Density-matrix conditions for a 10-site piece of the triangular lattice in the Hubbard model

The sites, with one orbital each, lie on a triangular grid:

   1   2
 3   4   5   6
   7       8
 9  10

The 15 nearest-neighbour bonds are 1–2, 3–4–5–6, 9–10, 1–3, 1–4, 2–4, 2–5, 3–7, 4–7, 5–8, 6–8, 7–9 and 7–10. The Hamiltonian is H = −Σ tᵢⱼhᵢⱼ + U Σ nᵢ↑nᵢ↓, where hᵢⱼ = Σσ (c†ᵢσ cⱼσ + h.c.) hops along a bond. The hopping tᵢⱼ is −1.5 on 1–4, and −1 on the other bonds, with U = 4.

We bound E₀, the lowest energy of this finite lattice model with 12 electrons and any spin, by minimizing ⟨H⟩ under conditions that every two-electron density matrix obeys. The dual solutions are verified in interval arithmetic.

Bounds are rounded outwards (lower ones down, upper ones up). Gaps, gains and their percentages come from the printed numbers.

The one-electron levels are −2.300, −1.481, −1.393, −1 (twice), −0.604, 0.311, 1.679, 2.170 and 3.618, so 12 free electrons close a shell below a gap of 0.915. The best determinant found, which breaks spin symmetry with |n↑ − n↓| up to 0.81, gives E₀ ≤ −1.269 and a Lanczos vector of spin 0 over 44,100 determinants gives E₀ ≤ −2.899, a correlation energy of 1.630.

Averaged over spin rotations and the eight permutations of the sites that preserve H, the one- and two-electron density matrices have 696 distinct entries, which fix ⟨H⟩ and are tied by ⟨Σnᵢ⟩ = 12 and ⟨c†c(Σnᵢ − 12)⟩ = 0. Condition D asks for ⟨A†A⟩ ≥ 0 for every combination A of products cc, which gives blocks of 55 singlet and 45 triplet pairs. Alone, it lets all 66 electron pairs take the ground state of two electrons with the one-body terms divided by 11. That energy is at least −0.3603 for a singlet and −0.3438 for a triplet, so E₀ ≥ 66×(−0.3603) = −23.7798. This puts 9.61 electrons in one orbital.

Q does the same for c†c†, and G for c†c less a constant, with 100 charge and 100 spin operators. T1 and T2 ask for ⟨A†A + AA†⟩ ≥ 0 with A made of ccc or of c†cc, in which three-electron terms cancel; T2 has 1000 spin-½ and 450 spin-3/2 operators. Symmetry splits the blocks further.

conditions | largest block | seconds | E₀ ≥ | gap/correlation energy
DQ | 23 | 0.4 | −5.305 | 148%
DG | 36 | 0.7 | −3.840 | 58%
DQG | 36 | 1.2 | −3.400 | 31%
DQG + T1 | 101 | 4.4 | −3.164 | 16%
DQG + T2 terms within a bond | 44 | 1.4 | −3.366 | 29%
DQG + T2 terms on any two sites | 98 | 2.0 | −3.264 | 22%
DQG + T1 + T2 | 308 | 53 | −2.991 | 5.6%

The optima found violate the missing conditions by these lowest eigenvalues, for A with a unit vector of coefficients over distinct products of spin orbitals.

optimum | Q (singlet, triplet) | G (charge, spin) | T1 (spin ½, 3/2) | T2 (spin ½, 3/2)
D | −4.4, −4.4 | −16, −48 | −4.7, −4.7 | −48, −48
DQ | imposed | −0.27, −0.40 | −0.099, −0.048 | −0.44, −0.43
DG | −0.12, −0.028 | imposed | −0.099, −0.034 | −0.13, −0.055
DQG | imposed | imposed | −0.033, −0.013 | −0.047, −0.028
DQG + T1 | imposed | imposed | imposed | −0.023, −0.018

A most violated T2 operator at the DQG optimum has 2%, 81% and 17% of its weight on one, two and three sites. Of the 0.409 that T1 and T2 gain together, T1 alone brings 58% and T2 within bonds 8%. Taking one block out of DQG lowers its unrounded bound by 0.431 for G's spin block, 0.369 for Q's singlets, 0.123 for D's singlets, 0.051 for G's charge block and 0.013 for Q's triplets, and by under 0.001 for D's triplets. Some of the uncertified optimal moments compare with the symmetry-averaged trial state's as follows.

moment | DQ | DQG | all five | trial state
⟨n₁⟩ | 1.264 | 1.269 | 1.295 | 1.319
⟨n₂⟩ | 1.130 | 1.147 | 1.122 | 1.109
⟨n₄⟩ | 1.257 | 1.278 | 1.277 | 1.283
⟨n₅⟩ | 1.185 | 1.193 | 1.206 | 1.211
⟨n₆⟩ | 1.212 | 1.193 | 1.193 | 1.189
⟨n₁↑n₁↓⟩ | 0.272 | 0.314 | 0.350 | 0.379
⟨n₂↑n₂↓⟩ | 0.163 | 0.208 | 0.210 | 0.210
⟨n₄↑n₄↓⟩ | 0.269 | 0.334 | 0.351 | 0.362
⟨n₅↑n₅↓⟩ | 0.204 | 0.250 | 0.285 | 0.295
⟨n₆↑n₆↓⟩ | 0.229 | 0.241 | 0.251 | 0.250
⟨h₁₂⟩ | −0.732 | −0.729 | −0.719 | −0.722
⟨h₁₄⟩ | −1.197 | −1.136 | −1.191 | −1.240
⟨h₂₄⟩ | −0.777 | −0.784 | −0.777 | −0.776
⟨h₂₅⟩ | −0.938 | −0.866 | −0.962 | −0.999
⟨h₄₅⟩ | −0.466 | −0.516 | −0.509 | −0.489
⟨S₁·S₂⟩ | −0.183 | −0.111 | −0.083 | −0.076
⟨S₁·S₄⟩ | −0.522 | −0.214 | −0.216 | −0.222
⟨S₂·S₄⟩ | −0.206 | −0.116 | −0.095 | −0.085
⟨S₂·S₅⟩ | −0.325 | −0.170 | −0.186 | −0.190
natural occupation 5 | 1.910 | 1.813 | 1.842 | 1.853
natural occupation 6 | 1.878 | 1.782 | 1.842 | 1.853
natural occupation 7 | 0.295 | 0.516 | 0.332 | 0.236
natural occupation 8 | 0.090 | 0.160 | 0.163 | 0.156

As the electron number N varies, the first three rungs give these lower bounds.

N | best determinant | trial spin | E₀ ≤ | DQ | DG | DQG | last gap/correlation energy
8 | −7.825 | 1 | −8.448 | −10.359 | −9.272 | −9.145 | 112%
9 | −6.739 | 3/2 | −7.760 | −10.423 | −8.880 | −8.719 | 94%
10 | −5.575 | 0 | −6.765 | −9.770 | −7.829 | −7.699 | 78%
11 | −3.827 | 1/2 | −5.247 | −8.036 | −6.117 | −5.936 | 49%
12 | −1.269 | 0 | −2.899 | −5.305 | −3.840 | −3.400 | 31%
13 | 1.275 | 1/2 | 0.024 | −1.818 | −0.979 | −0.270 | 24%
14 | 4.759 | 0 | 3.654 | 2.430 | 2.599 | 3.562 | 8.3%